Dicke model of 4 qubits

N = 4 qubits with Pauli matrices X, Y, Z couple to an untruncated mode through q = a + a† and y = ΣXᵢ/√N. In units of a's quantum,
H = a†a + 0.25ΣZᵢ + 0.2qy.
Enclose the ground energy E over all spin sectors, and ⟨q²⟩.

Bounds and percentage ranges are rounded outwards (lower ends down, upper ends up), and product states' energies are rounded up. Gaps and percentage errors come from the printed numbers.

With |A|² = A†A, a†a = |a − a†|²/4 + q²/4 − 1/2, so the commuting coordinates x = (q, y) have the potential xᵀKx/4, with K = [1, 0.4; 0.4, 0]. The qubits' splitting is Δ = 0.5. If their total spin were an oscillator (Holstein–Primakoff), the squared frequencies would be the eigenvalues of diag(1, 0.5)(K + diag(0, 0.5)), so z² − 1.25z + 0.17 = 0 and z ≈ 0.155, 1.09. The unrounded roots estimate E as (Σ√z − 1.5)/2 − 1 ≈ −1.02982. A product state with ⟨X⟩ = 0, and each mode in its best Gaussian state, gives E ≤ −1.00000. Ritz's method on 405 permutation-symmetric states about it gives E ≤ −1.02890, a gain of C ≈ 0.0289.

From below, subtract |A|²/4 for one operator A on each mode and each qubit, as if the ground state were a Gaussian in x.
For a: A = (a − a†) + 0.98q + 0.28y. Its commutator leaves (0.98 − 1)/2 = −0.01.
For a qubit: A = −icY + 0.73(X − y/√4) + (0.19q + 0.67y)/√4. Its own X has the weight 0.73 + (0.67 − 0.73)/4 = 0.715, so c = 0.5/0.715 ≈ 0.69930 makes the commutator supply 0.25Z. In the sum over the group, Σ(X − y/√N)² = N − y² and its cross terms cancel, so the group costs 4(c² + 0.73²)/4 ≤ 1.02193.
Let W's rows be the linear forms in x that end each A. What is left of K is
K + diag(0, 0.73²) − WᵀW = [0.0035, −0.0017; −0.0017, 0.0056].
That is positive semidefinite, with the nonzero pivots 0.0035, 0.0048, so E ≥ −0.01 − 1.02193 = −1.03193.

With more digits, and with parts of W left out:
restriction | lower bound | gap/C | time
no x in the mode's A (adiabatic) | −1.501 | 16 | 10 ms
W diagonal | −1.232 | 7.0 | 10 ms
no q in the qubits' A | −1.043 | 0.49 | 10 ms
no y in the mode's A | −1.084 | 1.9 | 10 ms
no restriction | −1.02905 | 0.0052 | 10 ms
The oscillator estimate is too low by 2.6% to 3.2% of C.

Re-optimized squares give H + 0.01q² ≥ −1.0181 and H − 0.01q² ≥ −1.04028. Subtracting E ≤ −1.0289 and dividing shows 1.08 ≤ ⟨q²⟩ ≤ 1.138 in the ground state, where a's vacuum has 1.

With one thing changed, and C taken afresh in each row:
change | product state's ⟨X⟩ | its energy | oscillator estimate | E | gap/C
mode–qubit couplings × 0.25 | 0 | −1.0000000 | −1.0016770 | [−1.0016751, −1.0016745] | 3.6e-4
× 0.5 | 0 | −1.0000000 | −1.0068368 | [−1.0068017, −1.0067958] | 8.7e-4
× 0.75 | 0 | −1.000000 | −1.015912 | [−1.015710, −1.015675] | 0.0022
× 1.5 | 0 | −1.0000 | −1.0831 | [−1.0746, −1.0730] | 0.022
× 2 | 0.624 | −1.030 | unstable | [−1.170, −1.158] | 0.094
each N × 4 | 0 | −4.000000 | −4.029823 | [−4.029618, −4.029574] | 0.0015
each N × 20 | 0 | −20.0000000 | −20.0298227 | [−20.0297812, −20.0297718] | 3.2e-4